Replacing the long-range repulsion in a C₁₂H₁₂ hydrocarbon with one square by a short-range lower bound

The molecule is C₁₂H₁₂, with the SMILES C=CC=CC(C=C)=CC1=CC=C1. Its 12 carbons, numbered in that order, have one π orbital each, and the 12 bonds are 1–2–…–7, 8–9–10–11–12, 5–8 and 9–12. The Hamiltonian is H = −Σ tᵢⱼhᵢⱼ + U Σ nᵢ↑nᵢ↓ + Σ Vᵢⱼ(nᵢ − 1)(nⱼ − 1), where hᵢⱼ = Σσ (c†ᵢσ cⱼσ + h.c.) hops along a bond. The hopping tᵢⱼ is 2.6 eV on 1–2, 3–4, 5–8 and 6–7, 2.2 eV on 2–3, 4–5, 5–6 and 8–9, and 2.4 eV on the other bonds, with U = 8 eV. The geometry is idealized as flat, with bonds of 1.4 Å, regular rings, radial bonds from the rings and 120° angles in the chains; 1–2–3–4, 2–3–4–5, 3–4–5–6, 8–5–6–7, 4–5–8–9 and 5–8–9–12 are trans. The last sum has each pair of atoms once. At r Å apart, Vᵢⱼ is the screened form U/(2√(1 + 0.6117r²)) rounded to 0.01 eV, which at the shortest distances gives 2.70 eV at 1.40 Å, 2.17 eV at 1.98 Å and 1.87 eV at 2.42 Å.

E₀ is the lowest energy of this finite Pariser–Parr–Pople model with 12 π electrons. How much of the repulsion can a short-range model keep, while staying below it as an operator?

Bounds are rounded outwards (lower ones down, upper ones up), and the uniform repulsion W is rounded down. Errors come from the printed numbers.

Up to one-body terms the repulsion is ½Σᵢⱼ Vᵢⱼnᵢnⱼ, with Vᵢᵢ = U. Some of its rows are:
atom 1: 8.00, 2.70, 1.87, 1.31, 1.02, 0.82, 0.78, 0.98, 0.78, 0.66, 0.60, 0.69
atom 2: 2.70, 8.00, 2.70, 1.87, 1.31, 1.02, 0.98, 1.16, 0.89, 0.75, 0.67, 0.75
atom 3: 1.87, 2.70, 8.00, 2.70, 1.87, 1.31, 1.16, 1.66, 1.16, 0.94, 0.81, 0.94
atom 4: 1.31, 1.87, 2.70, 8.00, 2.70, 1.87, 1.66, 1.87, 1.31, 1.09, 0.89, 0.99
atom 5: 1.02, 1.31, 1.87, 2.70, 8.00, 2.70, 1.87, 2.70, 1.87, 1.53, 1.15, 1.28
atom 6: 0.82, 1.02, 1.31, 1.87, 2.70, 8.00, 2.70, 1.87, 1.66, 1.67, 1.18, 1.17

Put xᵢ = nᵢ − 1, so that Σxᵢ = 0; all eigenvalues below are on such neutral vectors. If V − W is positive semidefinite on them, dropping ½x·(V − W)x can only lower the energy. This is Onsager's argument, and it leaves the repulsion W and a one-body potential. The simpler model's ground state, tried in the full H, also gives an upper bound. A uniform on-site W can be as large as V's least eigenvalue, 4.628 eV, whose charge pattern is (0.03, −0.08, 0.20, −0.28, 0.48, −0.24, 0.12, −0.42, 0.48, −0.25, 0.20, −0.24). With W = 4.62 eV, the dropped term's mean in H's numerical ground state is spread over V's eigenvectors as follows.

eigenvalue v | ⟨x²⟩ along it | ½(v − 4.62)⟨x²⟩
4.628 | 0.5256 | 0.002
4.738 | 0.4491 | 0.026
4.928 | 0.5103 | 0.079
5.202 | 0.3911 | 0.114
5.238 | 0.4813 | 0.149
5.614 | 0.3656 | 0.182
5.827 | 0.2657 | 0.160
6.454 | 0.1956 | 0.179
7.429 | 0.1292 | 0.181
9.344 | 0.0734 | 0.173
11.785 | 0.0335 | 0.120

A small semidefinite program then chooses, for each of three ranges, a W that is positive semidefinite on neutral vectors and makes that mean nearly least, and V − W ⪰ 0 is checked exactly after rounding. The longest-ranged W is not shown. The table has each entry where some W isn't 0.

atom or pair | V | W on-site | W up to one bond
1 | 8.00 | 6.03 | 5.91
2 | 8.00 | 4.23 | 5.75
3 | 8.00 | 4.86 | 5.37
4 | 8.00 | 4.75 | 5.19
5 | 8.00 | 4.12 | 5.31
6 | 8.00 | 4.71 | 5.22
7 | 8.00 | 5.48 | 5.92
8 | 8.00 | 5.08 | 5.63
9 | 8.00 | 3.96 | 4.91
10 | 8.00 | 4.96 | 5.88
11 | 8.00 | 4.76 | 6.36
12 | 8.00 | 4.94 | 5.30
1–2 | 2.70 | 0 | 0.68
2–3 | 2.70 | 0 | 0.46
3–4 | 2.70 | 0 | 0.23
4–5 | 2.70 | 0 | 0.38
5–6 | 2.70 | 0 | 0.32
5–8 | 2.70 | 0 | 0.39
6–7 | 2.70 | 0 | 0.42
8–9 | 2.70 | 0 | 0.41
9–10 | 2.70 | 0 | 0.28
9–12 | 2.70 | 0 | −0.03
10–11 | 2.70 | 0 | 0.92
11–12 | 2.70 | 0 | 0.63

Each interacting model's energy is certified by Barta's inequality in Lieb's cone of spin-reflection-positive states, in about 15 s. The best determinant found, which breaks spin symmetry with |n↑ − n↓| up to 0.69, gives −20.092 eV, which is 2.187 eV above the last row's upper bound. Errors are measured from that bound, as shares of this correlation energy.

W | largest eigenvalue of V − W | dropped term's mean in H's state | Σ⟨nᵢ↑nᵢ↓⟩ in the simpler model | E₀ ≥ | E₀ ≤ | lower bound's error
none (Hartree) | 11.79 | 9.267 | degenerate | −34.617 | – | 564%
uniform on-site | 7.17 | 1.365 | 1.88 | −23.757 | −22.152 | 68%
on-site | 7.02 | 1.062 | 1.84 | −23.434 | −22.172 | 53%
up to one bond | 5.38 | 0.467 | 1.77 | −22.774 | −22.249 | 23%
up to two bonds | 3.10 | 0.247 | 1.74 | −22.535 | −22.272 | 12%
all of V | 0.00 | 0.000 | 1.71 | −22.280 | −22.279 | –

Cutting V off in the fluctuations x, while keeping the one-body potential, isn't safe. Taking U alone or U and the bonds' Vᵢⱼ as W leaves least eigenvalues of −3.37 and −3.75 eV in V − W, and gives energies of about −18.400 and −22.098 eV, both above E₀.